Bounds from concavity in the extended Hubbard model of poly(2,6-pyridinylene ethynylene)

An infinite chain of C7H3N units is modelled by one π orbital on each of the sites A, C, D, E, F, G, L (carbon); B (imine nitrogen). Each cell's bonds, with the far end's cell offset in brackets, are of five types:
  α: G–L, with t = 3
  β: A–B, B–C, with t = 2.4
  γ: A–F, C–D, with t = 2.4
  δ: D–E, E–F, with t = 2.4
  ζ: C–G, L–A(1), with t = 2.2
Coordination numbers are 3 for A and C, and 2 for B, D, E, F, G and L.

  H = Σ_bonds [−t T_ij + V q_i q_j] + Σ_sites [(U/2) q_i² + ε q_i],

with T_ij = Σ_σ (c†_iσ c_jσ + h.c.) and q_i = n_i − 1. Here V = 4 and U = 10; ε = 0 on A, C, D, E, F, G and L; ε = −1.2 on B. Energies are in eV. There is n = 1 electron per site, and e is the ground-state energy per site. What do energy bounds at other values of U prove about w = ⟨∂H/∂U⟩ per site, in any ground state at U = 10?

Bounds on e and w are rounded outwards (lower ones down, upper ones up). Gaps come from the printed numbers.

Here w = 0.125⟨q_i² on A and C⟩ + 0.0625⟨q_i² on B⟩ + 0.125⟨q_i² on D and F⟩ + 0.0625⟨q_i² on E⟩ + 0.125⟨q_i² on G and L⟩, averaged over equivalent terms. The ground state at U = 10 is a trial state at any other U, so e(U) ≤ e(10) + (U − 10)w. A lower bound at a larger U therefore limits w from below, and one at a smaller U from above.

Lower bounds come from Anderson's argument. In a symmetry-averaged state equivalent terms have equal means, so one cell of H − μ Σ q_i has the same mean as any cluster operator h with the same total coefficient for each type of term. That mean is at least the lowest level of h over all particle numbers, or the sum of these if several clusters share h. The equivalent sites are A ~ C, D ~ F and G ~ L. The coefficients are optimized on the sites C0 D0 G0 L0 (I) and A0 B0 E0 F0 (II), and then on B0 C0 D0 E0 F0 G0 L0 and A0 B0 C0 D0 E0 F0 G0, in 7 s a point. Sites are named by position, so B1 is site B of cell 1. Upper bounds are from matrix-product states of bond dimension up to 56. The gap between the two is given relative to the energy that the upper bound gains over uncorrelated sites, filled at random so as to minimize just the on-site terms. These have energy 0.

At U = 10, with sites numbered from 1 as listed, the coefficients on four sites, at μ = −0.09, round to
  h on I = −3 T_34 − 4.4 T_13 + 2.81 q_1² + 9.36 q_3² + 0.64 q_4² + 4 q_3 q_4 + 8 q_1 q_3 + 0.69 q_1 + 0.4 q_3 − 0.22 q_4.
  h on II = −4.8 T_12 − 4.8 T_14 − 4.8 T_34 + 7.19 q_1² + 5 q_2² + 10 q_4² + 5 q_3² + 8 q_1 q_2 + 8 q_1 q_4 + 8 q_3 q_4 − 1.11 q_2 − 0.51 q_1 + 0.18 q_4 + 0.09 q_3.
With 0, 1, 2, … electrons the lowest levels are about 23.94, 0.98, −8.266, −8.269, −8.272, −8.272, −8.272, 1.88, 25.68 on I; 52.54, 21.55, 0.31, −9.99, −16.370, −10.89, −1.48, 19.03, 49.84 on II. The proved minima give e ≥ [−8.2717 − 16.3701]/8 ≥ −3.081. A separate certificate, not shown, has less rounded coefficients, and its own minima over all particle numbers give −3.080.

At U = 20, the coefficients on four sites, at μ = 0.08, round to
  h on I = −3 T_34 − 4.4 T_13 + 5.3 q_1² + 0.06 q_2² + 19.71 q_3² + 0.29 q_4² + 4 q_3 q_4 + 2.02 q_1 q_2 + 8 q_1 q_3 + 0.32 q_1 + 0.03 q_2 − 0.09 q_3 − 0.07 q_4.
  h on II = −4.8 T_12 − 4.8 T_14 − 4.8 T_34 + 14.7 q_1² + 10 q_2² + 19.94 q_4² + 10 q_3² + 8 q_1 q_2 + 5.98 q_1 q_4 + 8 q_3 q_4 − 1.28 q_2 − 0.48 q_1 − 0.19 q_4 − 0.08 q_3.
The levels are about 39.19, 6.01, −4.06, −4.694, −4.690, −4.680, −4.08, 6.53, 39.57 on I; 78.65, 40.45, 13.89, 1.00, −8.962, −0.22, 11.48, 36.93, 74.59 on II. The proved minima give e ≥ [−4.6939 − 8.9621]/8 = −1.707.

The table's other lower bounds, including all those on 7 sites, come from separate certificates that are not shown. Unless stated otherwise, what follows uses the better lower bound in each row.
U | lower bound, 4 sites | lower bound, 7 sites | upper bound | gap
0 | −6.111 | −5.467 | – | –
2.5 | −5.172 | −4.414 | – | –
5 | −4.354 | −3.485 | −3.360 | 3.7%
7.5 | −3.656 | −2.750 | – | –
10 | −3.080 | −2.219 | −2.083 | 6.5%
15 | −2.245 | −1.517 | – | –
20 | −1.707 | −1.112 | −1.054 | 5.5%
30 | −1.109 | −0.709 | – | –
40 | −0.807 | −0.516 | – | –

The chords from U = 10 are:
  to 0: w ≤ (−2.083 + 5.467)/10 ≤ 0.339
  to 2.5: w ≤ (−2.083 + 4.414)/7.5 ≤ 0.311
  to 5: w ≤ (−2.083 + 3.485)/5 ≤ 0.281
  to 7.5: w ≤ (−2.083 + 2.750)/2.5 ≤ 0.267
  to 15: w ≥ (−1.517 + 2.083)/5 ≥ 0.113
  to 20: w ≥ (−1.112 + 2.083)/10 ≥ 0.097
  to 30: w ≥ (−0.709 + 2.083)/20 ≥ 0.068
  to 40: w ≥ (−0.516 + 2.083)/30 ≥ 0.052
So 0.113 ≤ w ≤ 0.267, from U = 15 and 7.5. The trial state has 0.179 (uncertified). With four sites the range is 0.048 to 0.403.

At U = 5 the best chords go to 7.5 and 0: w ≥ (−2.750 + 3.360)/2.5 ≥ 0.244 and w ≤ (−3.360 + 5.467)/5 ≤ 0.422, against 0.361 in the trial state.
At U = 20 the best chords go to 30 and 15: w ≥ (−0.709 + 1.054)/10 ≥ 0.034 and w ≤ (−1.054 + 1.517)/5 ≤ 0.093, against 0.056 in the trial state.
Thus w falls by at least 0.151 from U = 5 to 20. Concavity also fills in the table: e(12.5) is at least the average of −2.219 and −1.517, so at least −1.868, and at most −2.083 + 2.5 × (0.267) ≤ −1.415 eV.